H₅⁴⁺ as an even chain of five, lowest δ state: a lower bound from the local energy of a combination of Slater functions

An electron moves around these fixed nuclei, with positions (x, y, z) in bohr:
  1: charge 1 at (0, 0, −24)
  2: charge 1 at (0, 0, −12)
  3: charge 1 at (0, 0, 0)
  4: charge 1 at (0, 0, 12)
  5: charge 1 at (0, 0, 24)
E is the lowest level that is odd in x and y. In atomic units, without the constant repulsion between the nuclei, H = −∇²/2 + V, where V is the sum over the nuclei of −(charge)/(distance from the nucleus). The lowest such state is χ = xy times a positive function, as it has no nodes beyond those that its symmetry forces. Since ∇²χ = 0, ∇²(χf) = χΔf, where Δf = ∇²f + 2∇χ·∇f/χ.
A variational calculation with many Gaussians gives E ≈ −0.2817 (computed). The task is to prove a lower bound without a basis set.

Terms that are alike share a coefficient, and are written as sums:
  Σ is over all the nuclei
  Σ_A is over nuclei 1 and 5
  Σ_B is over nuclei 2 and 4
  Σ_C is over nucleus 3
  Σ_K is over the pairs (1, 2) and (5, 4), 12 apart
  Σ_L is over the pairs (2, 3) and (4, 3), 12 apart
Inside a sum, a is the electron's distance from the first nucleus and b from the second. So |∇a| = 1 and Δa = 6/a, and c = ∇a·∇b is the cosine of the angle between the directions to the two nuclei. Also r² = x² + y² + z².

For a positive function P, which may have cusps but no kink across a surface, the local energy of φ = χP is
  W = Hφ/φ = V − ΔP/(2P).
For any state ψ of this symmetry, integration by parts gives ⟨ψ|H − W|ψ⟩ = ∫|∇ψ − ψ∇φ/φ|²/2 ≥ 0, so E ≥ inf W (Barta's inequality). If P is a linear combination of fixed functions, W ≥ a given bound is one linear constraint on the coefficients for each point, so the best bound comes from linear programs, and needs no integrals. Only a few constraints are active. Adding a multiple of f to P changes W at the rate ((V − W)f − Δf/2)/P. The sum of these rates, weighted by the active constraints' Lagrange multipliers, is the rate at which the best bound starts to change, so it gives the coefficient's sign. The exception is an f that outgrows P far away, as a negative coefficient would then make P negative. Limits are for ε → 0⁺. Where W diverges, the constraint is that its leading coefficient is not negative, and the rates are those of that coefficient. The rates use the printed coefficients. Multipliers and optimized values are only computed. The multipliers add up to 1, apart from those where W diverges, and negligible ones are left out. “Proved” means that P > 0 and W ≥ the bound were verified for all configurations by interval arithmetic on boxes, with 1/r as a coordinate far away, and with each pole bounded through its coefficient. Proved bounds are rounded down, and the gaps and their percentages come from the bounds and E as printed.

Far away, W tends to −k²/2 if P falls off as exp(−kr), so the bound can only approach E if k ≤ √(−2E) ≈ 0.751. Start with equal orbitals on all the nuclei, P = Σ(exp(−0.66a)). At a nucleus, W has a pole with coefficient 1.98/P minus the charge. For one nucleus of each kind:
  nucleus 1: P ≈ 1.000, coefficient 0.980
  nucleus 2: P ≈ 1.001, coefficient 0.978
  nucleus 3: P ≈ 1.001, coefficient 0.978
No pole is negative, and E ≥ −0.366 is proved, which leaves a gap of 0.084 to the computed E. W is lowest at (0, 0, 6), 6.0 from nuclei 3 and 4, which is constraint (1).

Each new term comes from a scan of simple ones, with exponents and constants sized from the variational calculation. Every candidate in turn is added, with all the coefficients roughly optimized, and is set aside if that fails or makes them very large. One of the rest is picked by how close its bound comes to the computed E, with a penalty for a long formula. The other candidates shown are sampled afterwards, favouring those that gain, but leaving out any that beat it or nearly tie. Pairs of the candidates shown are tried too, though some may be skipped. A pair is kept only if it looks clearly better than those tried that include the term picked and have no tiny coefficient. The search also tries dropping a term that it added earlier. These tries are reported only when they are adopted.

Round 1. About 80 candidates are tried for a term βf, including these:
  f = Σ_L(exp(−0.132a − 0.528b)), Δf = Σ_L((−0.792/a − 3.168/b + 0.017424(17 + 8c)) exp(−0.132a − 0.528b)).
  f = Σ_K(exp(−0.528a − 0.132b)), Δf = Σ_K((−3.168/a − 0.792/b + 0.017424(17 + 8c)) exp(−0.528a − 0.132b)).
  f = Σ_A(exp(−0.66a)/(20 + a)), Δf = Σ_A((−3.96/(a(20 + a)) + 0.4356/(20 + a) − 6/(a(20 + a)²) + 1.32/(20 + a)² + 2/(20 + a)³) exp(−0.66a)).
  f = Σ_L((a² − b²) exp(−a)), Δf = Σ_L((−10a + 6b²/a + a² − b² + 4bc) exp(−a)).
  f = Σ_L(exp(−0.66b)/(5 + a)), Δf = Σ_L((−3.96/(b(5 + a)) + 0.4356/(5 + a) − 6/(a(5 + a)²) + 1.32c/(5 + a)² + 2/(5 + a)³) exp(−0.66b)).
  f = Σ_K((b − a) exp(−0.66b)), Δf = Σ_K((−6/a + 6/b − 3.96(b − a)/b + 1.32(c − 1) + 0.4356(b − a)) exp(−0.66b)).
With all the coefficients optimized again:
  f | rate at (1) | best β | bound
  Σ_L(exp(−0.132a − 0.528b)) | 0.065 | 3.0 | −0.335
  Σ_K(exp(−0.528a − 0.132b)) | −0.00016 | no gain (meaning under about 1% of what is left to gain)
  Σ_A(exp(−0.66a)/(20 + a)) | −0.0000011 | no gain
  Σ_L((a² − b²) exp(−a)) | 1.6 | 0.0034 | −0.361
  Σ_L(exp(−0.66b)/(5 + a)) | 0.0039 | 9.7 | −0.357
  Σ_K((b − a) exp(−0.66b)) | −0.17 | −0.040 | −0.362
Keep Σ_L(exp(−0.132a − 0.528b)), so that P = Σ(exp(−0.66a)) + β Σ_L(exp(−0.132a − 0.528b)).
With β = 3, E ≥ −0.335 is proved, which leaves a gap of 0.053.
At the optimum, the active constraints are:
  (1) (0, 0, 18), 6.0 from nuclei 4 and 5: multiplier 0.87
  (2) (9, 0, 8), 9.8 from nucleus 4: multiplier 0.13

Round 2. About 70 candidates are tried for a term γf, including these:
  f = Σ_B(a² exp(−0.66a)), Δf = Σ_B((14 − 6.6a + 0.4356a²) exp(−0.66a)). It outgrows P far away, so γ ≥ 0.
  f = Σ_L(exp(−0.33a − 0.33b)), Δf = Σ_L((−1.98/a − 1.98/b + 0.2178(1 + c)) exp(−0.33a − 0.33b)).
  f = Σ_K(a² exp(−0.66b)), Δf = Σ_K((14 − 3.96a²/b + 0.4356a² − 2.64ac) exp(−0.66b)). It outgrows P far away, so γ ≥ 0.
  f = Σ_K(exp(−0.66a − 0.33b)), Δf = Σ_K((−3.96/a − 1.98/b + 0.1089(5 + 4c)) exp(−0.66a − 0.33b)).
  f = Σ_L((b² − a²) exp(−b)), Δf = Σ_L((6a²/b − 10b − a² + 4ac + b²) exp(−b)).
  f = Σ_B(a exp(−0.66a)), Δf = Σ_B((6/a − 5.28 + 0.4356a) exp(−0.66a)). It outgrows P far away, so γ ≥ 0.
With all the coefficients optimized again:
  f | rates at (1), (2) | weighted sum | best γ | bound
  Σ_B(a² exp(−0.66a)) | 0.47, 2.6 | 0.75 | 0.093 | −0.322
  Σ_L(exp(−0.33a − 0.33b)) | −0.00104, 0.00967 | 0.00035 | no gain
  Σ_K(a² exp(−0.66b)) | −7.4, 5.6 | −5.7 | no gain
  Σ_K(exp(−0.66a − 0.33b)) | 0.023, −0.000013 | 0.020 | 0.093 | −0.333
  Σ_L((b² − a²) exp(−b)) | 0.000051, 0.11 | 0.014 | no gain
  Σ_B(a exp(−0.66a)) | 0.081, 0.16 | 0.091 | 0.33 | −0.326
Keep Σ_B(a² exp(−0.66a)), so that P = Σ(exp(−0.66a)) + β Σ_L(exp(−0.132a − 0.528b)) + γ Σ_B(a² exp(−0.66a)).
With γ = 0.09 and β = 4, E ≥ −0.323 is proved, which leaves a gap of 0.041.
At the optimum, the active constraints are:
  (1) (0, 0, 18.5), 5.5 from nucleus 5: multiplier 0.95
  (2) (11, 0, 0), 11 from nucleus 3: multiplier 0.05

Round 3. About 70 candidates are tried for a term δf, including these:
  f = Σ_K(ab exp(−0.5a − 0.5b)), Δf = Σ_K((6a/b + 6b/a − 4a − 4b + 2c + 0.5ab − ac − bc + 0.5abc) exp(−0.5a − 0.5b)).
  f = Σ_B(exp(−a)), Δf = Σ_B((1 − 6/a) exp(−a)).
  f = Σ_L((a − b)² exp(−0.33a − 0.33b)), Δf = Σ_L((12(a − b)/a − 1.98(a − b)²/a − 12(a − b)/b − 1.98(a − b)²/b + 4(1 − c) + 0.2178(1 + c)(a − b)²) exp(−0.33a − 0.33b)).
With all the coefficients optimized again:
  f | rates at (1), (2) | weighted sum | best δ | bound
  Σ_K(ab exp(−0.5a − 0.5b)) | 0.23, −0.000023 | 0.22 | 0.024 | −0.319
  Σ_B(exp(−a)) | −0.0026, −0.000011 | −0.0025 | −0.46 | −0.321
  Σ_L((a − b)² exp(−0.33a − 0.33b)) | −0.035, 0.017 | −0.032 | −0.062 | −0.321
Keep Σ_K(ab exp(−0.5a − 0.5b)), so that P = Σ(exp(−0.66a)) + β Σ_L(exp(−0.132a − 0.528b)) + γ Σ_B(a² exp(−0.66a)) + δ Σ_K(ab exp(−0.5a − 0.5b)).
With δ = 0.02, γ = 0.06 and β = 20, E ≥ −0.319 is proved, which leaves a gap of 0.037.

Round 4. So far k = 0.66. Try other values in P = Σ(exp(−ka)) + β Σ_L(exp(−0.2ka − 0.8kb)) + γ Σ_B(a² exp(−ka)) + δ Σ_K(ab exp(−0.5a − 0.5b)), optimizing the coefficients for each:
  k = 0.54: −0.322
  k = 0.6: −0.316
  k = 0.65: −0.315
  k = 0.66: −0.319
  k = 0.7: set aside (meaning that the optimization failed, or made a coefficient far larger)
  k = 0.75: set aside
Keep k = 0.65, so that P = Σ(exp(−0.65a)) + β Σ_L(exp(−0.13a − 0.52b)) + γ Σ_B(a² exp(−0.65a)) + δ Σ_K(ab exp(−0.5a − 0.5b)).
With δ = 0.04, γ = 0.04 and β = 20, E ≥ −0.317 is proved, which leaves a gap of 0.035.
At the optimum, the active constraints are:
  (1) (12, 0, 1), 12 from nucleus 3: multiplier 0.9397
  (2) (2.5, 0, 8.3), 4.5 from nucleus 4: multiplier 0.06
  (3) (0, 0, 18), 6.0 from nuclei 4 and 5: multiplier 0.0003

Round 5. About 70 candidates are tried for a term ηf, including these:
  f = Σ_A(a³ exp(−0.65a)), Δf = Σ_A((24a − 7.8a² + 0.4225a³) exp(−0.65a)). It outgrows P far away, so η ≥ 0.
  f = Σ_C(a² exp(−a)), Δf = Σ_C((14 − 10a + a²) exp(−a)).
  f = Σ_K(ab exp(−0.325a − 0.325b)), Δf = Σ_K((6a/b + 6b/a − 0.65a(4 + c) − 0.65b(4 + c) + 2c + 0.21125ab(1 + c)) exp(−0.325a − 0.325b)).
  f = Σ_C(a exp(−0.65a)), Δf = Σ_C((6/a − 5.2 + 0.4225a) exp(−0.65a)).
  f = Σ_C(a² exp(−0.65a)), Δf = Σ_C((14 − 6.5a + 0.4225a²) exp(−0.65a)).
With all the coefficients optimized again:
  f | rates at (1), (2), (3) | weighted sum | best η | bound
  Σ_A(a³ exp(−0.65a)) | −0.0051, −0.097, −1.6 | −0.011 | no gain
  Σ_C(a² exp(−a)) | −0.0086, −0.0098, −0.000025 | −0.0087 | −1.5 | −0.304
  Σ_K(ab exp(−0.325a − 0.325b)) | −0.0018, −0.033, 0.53 | −0.0035 | no gain
  Σ_C(a exp(−0.65a)) | 0.012, −0.015, −0.00042 | 0.010 | 0.12 | −0.313
  Σ_C(a² exp(−0.65a)) | 0.31, −0.11, −0.0067 | 0.28 | 0.0079 | −0.312
Keep Σ_C(a² exp(−a)), so that P = Σ(exp(−0.65a)) + β Σ_L(exp(−0.13a − 0.52b)) + γ Σ_B(a² exp(−0.65a)) + δ Σ_K(ab exp(−0.5a − 0.5b)) + η Σ_C(a² exp(−a)).
With η = −1, δ = 0.08, γ = 0.06 and β = 13, E ≥ −0.305 is proved, which leaves a gap of 0.023.

Round 6. About 70 candidates are tried for a term ζf, including these:
  f = Σ_L(ab exp(−0.325a − 0.325b)), Δf = Σ_L((6a/b + 6b/a − 0.65a(4 + c) − 0.65b(4 + c) + 2c + 0.21125ab(1 + c)) exp(−0.325a − 0.325b)).
  f = Σ_L(b exp(−0.65a)), Δf = Σ_L((6/b − 3.9b/a + 0.4225b − 1.3c) exp(−0.65a)).
  f = exp(−√(50 + r²)), Δf = (r²/(50 + r²) + r²/((50 + r²)√(50 + r²)) − 7/√(50 + r²)) exp(−√(50 + r²)).
  f = Σ_B(a exp(−0.65a)), Δf = Σ_B((6/a − 5.2 + 0.4225a) exp(−0.65a)).
  f = z² exp(−√(50 + r²)), Δf = (2 + r²z²/(50 + r²) + r²z²/((50 + r²)√(50 + r²)) − 11z²/√(50 + r²)) exp(−√(50 + r²)).
  f = r² exp(−0.65√(50 + r²)), Δf = (14 + 0.4225r⁴/(50 + r²) + 0.65r⁴/((50 + r²)√(50 + r²)) − 7.15r²/√(50 + r²)) exp(−0.65√(50 + r²)).
With all the coefficients optimized again:
  f | best ζ | bound
  Σ_L(ab exp(−0.325a − 0.325b)) | 0.019 | −0.2990
  Σ_L(b exp(−0.65a)) | no gain
  exp(−√(50 + r²)) | no gain
  Σ_B(a exp(−0.65a)) | −0.12 | −0.3036
  z² exp(−√(50 + r²)) | −26 | −0.3020
  r² exp(−0.65√(50 + r²)) | 0.030 | −0.2997
Keep Σ_L(ab exp(−0.325a − 0.325b)), so that P = Σ(exp(−0.65a)) + β Σ_L(exp(−0.13a − 0.52b)) + γ Σ_B(a² exp(−0.65a)) + δ Σ_K(ab exp(−0.5a − 0.5b)) + η Σ_C(a² exp(−a)) + ζ Σ_L(ab exp(−0.325a − 0.325b)).
With ζ = 0.02, η = −0.6, δ = 0.09, γ = 0.03 and β = 8, E ≥ −0.2995 is proved, which leaves a gap of 0.018.

In all, P = Σ(exp(−0.65a)) + 8 Σ_L(exp(−0.13a − 0.52b)) + 0.03 Σ_B(a² exp(−0.65a)) + 0.09 Σ_K(ab exp(−0.5a − 0.5b)) − 0.6 Σ_C(a² exp(−a)) + 0.02 Σ_L(ab exp(−0.325a − 0.325b))
gives E ≥ −0.2995. The gap is 6.3% of the binding energy, −E.